Masses 1, 4 and 4 with charges 2, 1 and 2 in a 2D trap, at coupling 0.2

In the 2D continuum (ħ = 1), with no exchange symmetry imposed,
H = p₁²/2 + p₂²/8 + p₃²/8 + r₁² + r₂²/2 + r₃² + 0.4/r₁₂ + 0.8/r₁₃ + 0.4/r₂₃.
Bound the lowest energy E.

Final and intermediate bounds are rounded outwards (lower ones down, upper ones up), with their coefficients rounded in the safe direction. Gaps come from the printed bounds.

1. No repulsion. Dropping the positive repulsion leaves independent oscillators, so E ≥ (√2 + 1/2 + √2/2) ≥ 2.621.

2. Tangents. By convexity in r², g/r ≥ 3g/(2d) − gr²/(2d³):
d = 1.3: 0.4/r₁₂ ≥ 0.4615 − 0.183r₁₂²/2
d = 1.2: 0.8/r₁₃ ≥ 1 − 0.463r₁₃²/2
d = 1.2: 0.4/r₂₃ ≥ 0.5 − 0.232r₂₃²/2
The potential is then at least 1.9615 + Σ Kᵢⱼrᵢ·rⱼ/2, with K = [1.354, 0.183, 0.463; 0.183, 0.585, 0.232; 0.463, 0.232, 1.305].

3. A sum of squares. For symmetric B and the mass matrix M, Σ ‖(∇ⱼ + (Br)ⱼ)ψ‖²/(2mⱼ) ≥ 0 says that the kinetic energy plus r·BM⁻¹Br/2 is at least Σ Bᵢᵢ/mᵢ. B = [1.15, 0.11, 0.27; 0.11, 1.49, 0.22; 0.27, 0.22, 2.2] leaves
K − BM⁻¹B = [0.01025, 0.000675, −0.00205; 0.000675, 0.005775, −0.00065; −0.00205, −0.00065, 0.01],
which is diagonally dominant, hence nonnegative. Dropping it, E ≥ 1.9615 + (1.15 + 1.49/4 + 2.2/4) = 4.034.

4. A Gaussian trial state. In exp(−r·Cr/20), ⟨pᵢ²⟩ = Cᵢᵢ/10, and each Cartesian component has the covariance 5C⁻¹. A component of rᵢⱼ has the variance σ² = 5(C⁻¹ᵢᵢ + C⁻¹ⱼⱼ − 2C⁻¹ᵢⱼ), and ⟨1/rᵢⱼ⟩ = √(π/2)/σ. Take C = [11, 2, 3; 2, 12, 3; 3, 3, 20], whose leading minors are 11, 128, 2389, with C⁻¹ = [231, −31, −30; −31, 211, −27; −30, −27, 128]/2389.
Kinetic energy: 0.05(11 + 12/4 + 20/4) = 0.95
Trap: 5(2·231 + 211 + 2·128)/2389 ≤ 1.9444
Repulsion: √(238.9π)·(0.4/√504 + 0.8/√419 + 0.4/√393) ≤ 2.1116
So E ≤ 0.95 + 1.9444 + 2.1116 = 5.006.

Result: 4.034 ≤ E ≤ 5.006. The gap is 40.8% of the trial energy's rise above step 1, 2.385.

Second case. With no exchange symmetry imposed,
H = p₁²/2 + p₂²/8 + p₃²/8 + r₁² + r₂²/2 + r₃² + 1/r₁₂ + 2/r₁₃ + 1/r₂₃.

1. No repulsion. As in the last case.

2. Tangents. By convexity in r², g/r ≥ 3g/(2d) − gr²/(2d³):
d = 1.5: 1/r₁₂ ≥ 1 − 0.297r₁₂²/2
d = 1.5: 2/r₁₃ ≥ 2 − 0.593r₁₃²/2
d = 1.4: 1/r₂₃ ≥ 1.0714 − 0.365r₂₃²/2
The potential is then at least 4.0714 + Σ Kᵢⱼrᵢ·rⱼ/2, with K = [1.11, 0.297, 0.593; 0.297, 0.338, 0.365; 0.593, 0.365, 1.042].

3. A sum of squares. B = [1.02, 0.2, 0.39; 0.2, 0.99, 0.41; 0.39, 0.41, 1.83] leaves
K − BM⁻¹B = [0.021575, 0.003525, −0.003725; 0.003525, 0.01095, −0.00205; −0.003725, −0.00205, 0.01065],
which is diagonally dominant, hence nonnegative. Dropping it, E ≥ 4.0714 + (1.02 + 0.99/4 + 1.83/4) ≥ 5.796.

4. A Gaussian trial state. Take C = [9, 2, 5; 2, 9, 4; 5, 4, 16], whose leading minors are 9, 77, 943, with C⁻¹ = [128, −12, −37; −12, 119, −26; −37, −26, 77]/943.
Kinetic energy: 0.05(9 + 9/4 + 16/4) = 0.7625
Trap: 5(2·128 + 119 + 2·77)/943 ≤ 2.8049
Repulsion: √(94.3π)·(1/√271 + 2/√279 + 1/√248) ≤ 4.1995
So E ≤ 0.7625 + 2.8049 + 4.1995 ≤ 7.767.

Result: 5.796 ≤ E ≤ 7.767. The gap is 38.3% of the trial energy's rise above step 1, 5.146.

Third case. With no exchange symmetry imposed,
H = p₁²/2 + p₂²/8 + p₃²/8 + r₁² + r₂²/2 + r₃² + 2/r₁₂ + 4/r₁₃ + 2/r₂₃.

1. No repulsion. As in the last case.

2. Tangents. By convexity in r², g/r ≥ 3g/(2d) − gr²/(2d³):
d = 1.8: 2/r₁₂ ≥ 1.6666 − 0.343r₁₂²/2
d = 1.8: 4/r₁₃ ≥ 3.3333 − 0.686r₁₃²/2
d = 1.7: 2/r₂₃ ≥ 1.7647 − 0.408r₂₃²/2
The potential is then at least 6.7646 + Σ Kᵢⱼrᵢ·rⱼ/2, with K = [0.971, 0.343, 0.686; 0.343, 0.249, 0.408; 0.686, 0.408, 0.906].

3. A sum of squares. B = [0.94, 0.25, 0.49; 0.25, 0.68, 0.51; 0.49, 0.51, 1.54] leaves
K − BM⁻¹B = [0.01175, 0.003025, 0.004875; 0.003025, 0.005875, 0.00245; 0.004875, 0.00245, 0.007975],
which is diagonally dominant, hence nonnegative. Dropping it, E ≥ 6.7646 + (0.94 + 0.68/4 + 1.54/4) ≥ 8.259.

4. A Gaussian trial state. Take C = [9, 3, 6; 3, 6, 4; 6, 4, 13], whose leading minors are 9, 45, 369, with C⁻¹ = [62, −15, −24; −15, 81, −18; −24, −18, 45]/369.
Kinetic energy: 0.05(9 + 6/4 + 13/4) = 0.6875
Trap: 5(2·62 + 81 + 2·45)/369 ≤ 3.9973
Repulsion: √(36.9π)·(2/√173 + 4/√155 + 2/√162) ≤ 6.7883
So E ≤ 0.6875 + 3.9973 + 6.7883 ≤ 11.474.

Result: 8.259 ≤ E ≤ 11.474. The gap is 36.3% of the trial energy's rise above step 1, 8.853.